Electron capture from Li²⁺ (n = 4) into B⁴⁺ (n = 6)

An electron in ℝ³ has H = −½Δ − 5/r_A − 3/r_B in atomic units, with A and B fixed R apart. In ξ = (r_A+r_B)/R and η = (r_B−r_A)/R, the level 8iσ of BLi⁷⁺ has axial angular momentum m = 0, one node in ξ and 6 nodes in η, and 9kσ has one more in η (the names are those of the united atom). How close do their energies E come for 20 ≤ R ≤ 32?

Bounds are rounded outwards (lower ones down, upper ones up). Percentages and the tables' bounds on the gap come from the printed numbers.

A's n = 6 parabolic state with n₁ = 1, n₂ = 4 has E ≈ −25/72 − 3/R − 81/(5R²) − 1026/(25R³), and B's n = 4 state with n₂ = 2 has E ≈ −9/32 − 5/R − 10/R² + 40/R³. To order 1/R these uncertified curves meet at 2/(19/288) = 30.3, and with all their terms at 24.4. Their combinations have 4 + 2 = 6 or 7 nodes in η.

With E = −2p²/R², 2r_Ar_B(H−E) is the sum of X = −∂(ξ²−1)∂ + p²(ξ²−1) − 8Rξ on ξ > 1 and Y = −∂(1−η²)∂ + p²(1−η²) − 2Rη on |η| < 1. Both levels use X's second eigenvalue α, with Y's seventh or eighth β. Those never coincide, so 8iσ and 9kσ can't cross. As α + β grows with p and vanishes at a level, the level is above a trial energy exactly when α + β > 0 there. On Laguerre and Legendre series, X and Y are diagonal plus a sum of squares. Dropping the squares beyond a cut gives exact floors under α and β, and zeroing the coefficients beyond it gives ceilings.
At R = 26.4 and p = 13.05, 8iσ has α ≤ −154.2 and β ≤ 153.9, so α + β ≤ −0.3, and 9kσ has α ≥ −154.3 and β ≥ 155.0, so α + β ≥ 0.7. In Y, 170.3(1−η²) − 52.80η crests at η = −0.16 with the value 174.4, 20.5 above 8iσ's β ≈ 153.9, so the electron has to tunnel from B to A.

At 26.4, cuts at N Laguerre and L Legendre terms give:
N | L | 8iσ | 9kσ | apart by at least | time
3 | 11 | [−0.779, −0.482] | [−0.759, −0.440] | overlap | 20 ms
3 | 13 | [−0.666, −0.486] | [−0.513, −0.466] | overlap | 30 ms
3 | 15 | [−0.515, −0.486] | [−0.497, −0.482] | overlap | 30 ms
4 | 17 | [−0.4925, −0.4893] | [−0.4864, −0.4856] | 0.0029 | 30 ms
4 | 19 | [−0.49005, −0.48978] | [−0.48597, −0.48578] | 0.00381 | 30 ms
5 | 21 | [−0.48983, −0.48981] | [−0.48581, −0.48580] | 0.004 | 30 ms

From 20 to 32 the two trade places. The last column has each one's probability (uncertified) of being on B's side of the crest in Y's potential.
R | 8iσ | 9kσ | gap ≤ | on B
20 | [−0.570, −0.569] | [−0.539, −0.538] | 0.032 | 0.63, 0.38
22 | [−0.539, −0.538] | [−0.521, −0.520] | 0.019 | 0.64, 0.36
25 | [−0.5023, −0.5022] | [−0.4966, −0.4965] | 0.0058 | 0.49, 0.50
26.4 | [−0.489821, −0.489820] | [−0.485803, −0.485802] | 0.00402 | 0.19, 0.81
28 | [−0.4790, −0.4789] | [−0.4735, −0.4734] | 0.0056 | 0.02, 0.98
30 | [−0.4682, −0.4681] | [−0.4596, −0.4595] | 0.0087 | <0.01, >0.99
32 | [−0.460, −0.459] | [−0.448, −0.447] | 0.013 | <0.01, >0.99

A table says nothing between its rows, but the product RE falls as R grows, by the virial theorem. So on a stretch [x, y] the gap is at least (y × 9kσ's floor at y − x × 8iσ's ceiling at x)/y. For instance,
on [31.3, 32], (31.3×0.462 − 32×0.4476)/32 ≥ 0.00429;
on [30.69, 31.3], (30.69×0.4647 − 31.3×0.4516)/31.3 ≥ 0.00404;
on [30.16, 30.69], (30.16×0.4673 − 30.69×0.4553)/30.69 ≥ 0.00392;
on [26.44, 26.55], (26.44×0.4895 − 26.55×0.4847)/26.55 ≥ 0.00277;
on [26.33, 26.44], (26.33×0.4903 − 26.44×0.4855)/26.44 ≥ 0.00276;
on [26.22, 26.33], (26.22×0.4912 − 26.33×0.4864)/26.33 ≥ 0.00274;
on [20.4, 21.69], (20.4×0.563 − 21.69×0.524)/21.69 ≥ 0.00551;
on [20, 20.4], (20×0.569 − 20.4×0.535)/20.4 ≥ 0.0228.
39 stretches prove a gap of at least 0.00250, 88 stretches (2.0 s) prove 0.00370, and 187 stretches (5.5 s) prove 0.00395. So the least gap is in [0.00395, 0.00402], which fixes it to 1.8%; its top end is 1.4% of Li²⁺'s n = 4 binding energy.